A Landau-level droplet of nine spin-polarized fermions at L = 67 with Gaussian repulsion: bounds from smaller clusters

Nine spin-polarized fermions in the plane are restricted to one Landau level, with orbitals of angular momentum 0, 1, 2, … and total angular momentum L = 67, which leaves 3,589 states. A pair of relative angular momentum m (odd) has the energy V_m = (3/4)^m, as for a Gaussian potential in the lowest level. Bound the least interaction energy E.

Bounds are rounded outwards (lower ones down, upper ones up), the certificate's constant down, and the first term of each S(x) up. Gaps come from the printed numbers.

The energy is Σ V_m n_m, where n_m ≥ 0 is the mean number of pairs with that m, so conditions on the n_m bound it from below. The m of the 36 pairs sum to 9/2 times the part of L that isn't in the centre of mass, so Σ m n_m ≤ 9·67/2 = 301.5, a mean m ≤ 67/8. The optimum, on the convex hull of V_m, is n₇ = 11.25 and n₉ = 24.75, with V₇ ≈ 0.1335 and V₉ ≈ 0.07508, so E ≥ 11.25·0.1335 + 24.75·0.07508 → 3.36.

The guiding-centre structure factor at wave number √x is a mean square. Averaged over directions, that says S(x) = 4.5 exp(x/2) + Σ n_m L_m(x) ≥ 0, with Laguerre's L_m. With the first term rounded up, that optimum has S(0.4) ≈ 5.5 + 11.25·(−0.458) + 24.75·(−0.492) ≈ −11.8. Imposing it at 19 points up to x = 5 gives 7.72, at n₁ ≈ 2.88, n₃ ≈ 4.00, n₅ ≈ 13.68, n₇ ≈ 4.02, n₁₅ ≈ 2.00 and n₁₇ ≈ 9.42 (rounded afterwards). The rounded certificate is V_m ≥ 0.5172 − 0.027 m + 0.443 L_m(0.4) + 0.00347 L_m(0.5) + 0.0374 L_m(1.2) + 0.0000955 L_m(4) for m = 1, 3, …, 67, so E ≥ 36·0.5172 − 0.027·301.5 − 0.443·5.5 − 0.00347·5.78 − 0.0374·8.2 − 0.0000955·33.26 ≥ 7.71. The unrounded certificate, which isn't printed, proves the stronger 7.72.

Clusters give another bound. Let e_k(M) be the least energy of k particles with angular momentum M. Any k of the nine have the same energy per pair as the whole, and a mean internal M ≤ 67(k − 1)/8, so the lower convex hull of e_k over all M ≤ 67 bounds that energy. Only M near the mean are listed, but the hull also takes in the others, bounded by diagonalization or by the hull for k − 1.
k = 3, mean M ≤ 67/4: for M = 12 to 21, e₃ ≥ 0.6023, 0.6023, 0.578, 0.4027, 0.4027, 0.4027, 0.2693, 0.2693, 0.2693, 0.1799. The hull rests on M = 15 and 18, so E ≥ (36/3)·[(5/12)·0.4027 + (7/12)·0.2693] ≥ 3.89.
k = 4, mean M ≤ 201/8: for M = 21 to 30, e₄ ≥ 1.2628, 1.0632, 1.0632, 1.028, 0.9738, 0.7973, 0.7973, 0.7803, 0.7534, 0.6. The hull rests on M = 22 and 26, so E ≥ (36/6)·[(7/32)·1.0632 + (25/32)·0.7973] ≥ 5.13.

From above, the best single configuration, in the orbitals 0, 4, 6, 7, 8, 9, 10, 11, 12, has n₁, n₃, …, n₁₅ ≈ 5.40, 5.90, 5.40, 3.56, 2.53, 2.85, 2.93, 2.58 and, from all its unrounded n_m, E ≤ 8.74. Diagonalization gives 4.35, 6.46, 5.44, 3.84, 3.00, 2.95, 2.81, 2.38 and E ≤ 8.26.
bound | largest matrix | E ≥ | gap/8.26 | time
pairs | 1 | 3.36 | 59% | –
pairs and S(x) | 1 | 7.72 | 6.5% | 40 ms
k = 3 | 37 | 3.89 | 53% | 10 ms
k = 4 | 297 | 5.13 | 38% | 80 ms

For L = 64 to 69, the best of these methods, rerun at each L, put E in [8.09, 8.60], [7.97, 8.51], [7.84, 8.34], [7.72, 8.26], [7.60, 8.07], [7.48, 7.99].